Interpolating in the repulsion: masses 2, 1 and ∞ and charges −1, −1 and 1.2

In the 3D continuum (ħ = 1), three particles with masses 2, 1 and ∞ and charges −1, −1 and 1.2 have
H = p₁²/4 + p₂²/2 + 1/r₁₂ − 1.2/r₁₃ − 1.2/r₂₃.
E is the bottom of the spectrum, with particle 3 fixed.

Final and intermediate bounds are rounded outwards (lower ones down, upper ones up), with their coefficients rounded in the safe direction. Gaps come from the printed bounds.

1. Bazley's bound. Without 1/r₁₂ the ground state is exp(−2.4r₁₃ − 1.2r₂₃), at −1.44 − 0.72 = −2.16, and the next level is 0.54 higher. That alone gives E ≥ −2.16. The bare ground state has ⟨r₁₂⟩ = 3/4.8 + 3/2.4 − (3·2.4² + 7·2.4·1.2 + 3·1.2²)/(2·3.6³) = 925/648, so by Cauchy–Schwarz 1/r₁₂ is at least 1/(925/648) times its projector. That lifts this one state and leaves the next level where it is.
E ≥ −2.16 + min(1/(925/648), 0.54) = −1.62. Let E(c) be the energy with c/r₁₂ as the repulsion. The same value −1.62 already bounds E(0.771), since 0.54·(925/648) ≤ 0.771, so the rest of the repulsion has gone unused.

2. A coupling at which nothing binds. Below the threshold, the deeper atom's energy, E(c) would be an eigenvalue (HVZ theorem), with an eigenfunction ψ. Following Lieb, take the inner product of its equation with r₁₃ψ. The p₁² term is positive by Hardy's inequality, particle 2's atom minus E(c) is positive, and particle 1's attraction gives minus its coupling. Adding the same for r₂₃ψ, c⟨(r₁₃ + r₂₃)/r₁₂⟩ is less than the sum of the attractive couplings, and it is at least c by the triangle inequality. At c = 1.2 + 1.2 = 2.4 no eigenvalue can lie below the threshold, so E(2.4) = −1.44.

3. Chords. E(c) is an infimum of linear functions, so it lies above its chords. More is true: after the best dilation a state has √(−⟨H⟩) = (net attraction)/(2√(kinetic energy)), which is linear in c, so their supremum √(−E) is convex and lies below its chords.
On the chord from c = 0 to 2.4, E = E(1) gives the far end the weight 1/2.4 = 5/12:
E ≥ −(7/12)·2.16 − (5/12)·1.44 = −1.86,
E ≥ −((7/12)·√2.16 + (5/12)·√1.44)² ≥ −1.8424.
On the chord from c = 0.771 to 2.4, E = E(1) gives the far end the weight (1 − 0.771)/(2.4 − 0.771) = 229/1629:
E ≥ −(1400/1629)·1.62 − (229/1629)·1.44 = −7216/4525 ≥ −1.5947,
E ≥ −((1400/1629)·√1.62 + (229/1629)·√1.44)² ≥ −1.5941.

4. A trial state. Any state's mean energy bounds E from above. Put r₁₂ = x + y, r₁₃ = x + z, r₂₃ = y + z, with volume r₁₂r₁₃r₂₃ dx dy dz. For the weight exp(−αx − βy − γz), let Π = αβγ. In units of 1/Π³, the overlap (the integral of 1) is 2(α + β + γ)(αβ + αγ + βγ) − 4Π, and the integral of 1/r₁₂ is 2α²β² + (α + β + γ)Π. By parts, ψ = e^(−F) has ⟨p²⟩ = ⟨∇²F⟩/2. Between two exponentials with exponents a, b and a′, b′ at a particle, its p² gives (a + b)(a′ + b′) − (ab′ + a′b)(1 − cos θ), with θ the angle there, and the integral of 1 − cos θ₁ is 4α²(β + γ). Take ψ = φ + χ/2, with φ = exp(−8r₁₃ − r₂₃) and χ = exp(3r₁₂ − 8r₁₃ − 6r₂₃).
φ² has (α, β, γ) = (16, 2, 18), Π = 576 and overlap 2·36·356 − 4·576 = 23328. 1/r₁₂ gives 2·32² + 20736 = 22784, 1/r₁₃ gives 2·288² + 20736 = 186624 and 1/r₂₃ gives 2·36² + 20736 = 23328.
Then p₁² gives 8·186624 = 1492992 and p₂² gives 23328. The kinetic energy is (1/4)·1492992 + (1/2)·23328 = 384912 and the net attraction is −22784 + 1.2·186624 + 1.2·23328 = 229158.4.
φχ has (α, β, γ) = (13, 4, 23), Π = 1196 and overlap 2·40·443 − 4·1196 = 30656. 1/r₁₂ gives 2·52² + 47840 = 53248, 1/r₁₃ gives 2·299² + 47840 = 226642 and 1/r₂₃ gives 2·92² + 47840 = 64768. The three 1 − cos θ give 18252, 2304 and 35972.
Then p₁² gives 40·30656 + 24·18252 = 1664288 and p₂² gives 3·30656 + 3·2304 = 98880. The kinetic energy is (1/4)·1664288 + (1/2)·98880 = 465512 and the net attraction is −53248 + 1.2·226642 + 1.2·64768 = 296444.
χ² has (α, β, γ) = (10, 6, 28), Π = 1680 and overlap 2·44·508 − 4·1680 = 37984. 1/r₁₂ gives 2·60² + 73920 = 81120, 1/r₁₃ gives 2·280² + 73920 = 230720 and 1/r₂₃ gives 2·168² + 73920 = 130368.
Then p₁² gives −3·81120 + 8·230720 = 1602400 and p₂² gives −3·81120 + 6·130368 = 538848. The kinetic energy is (1/4)·1602400 + (1/2)·538848 = 670024 and the net attraction is −81120 + 1.2·230720 + 1.2·130368 = 352185.6.
Relative to φ², the other two have the weights (144/299)³ ≈ 0.1117053 and (1/4)·(12/35)³ ≈ 0.01007580. The sums are about 27135.16 for the norm, 443663.2 for the kinetic energy and 265821.3 for the attraction.
Multiplying the exponents by λ gives ⟨H⟩ ≤ 16.3502λ² − 9.79619λ. At λ ≈ 0.2996, E ≤ −9.79619²/(4·16.3502) ≤ −1.4673.

Result: −1.5941 ≤ E ≤ −1.4673. Relative to the threshold's magnitude, 1.44, the gaps are 48.1% (no repulsion), 10.6% (Bazley), 27.3% (chord from 0), 26.0% (its square-root form), 8.8% (chord from 0.771) and 8.8% (square-root chord from 0.771). A large basis gives −1.4693 (uncertified), 0.1248 above the lower bound and 0.002 below the upper. The last particle's binding energy is between 0.0273 and 0.1541.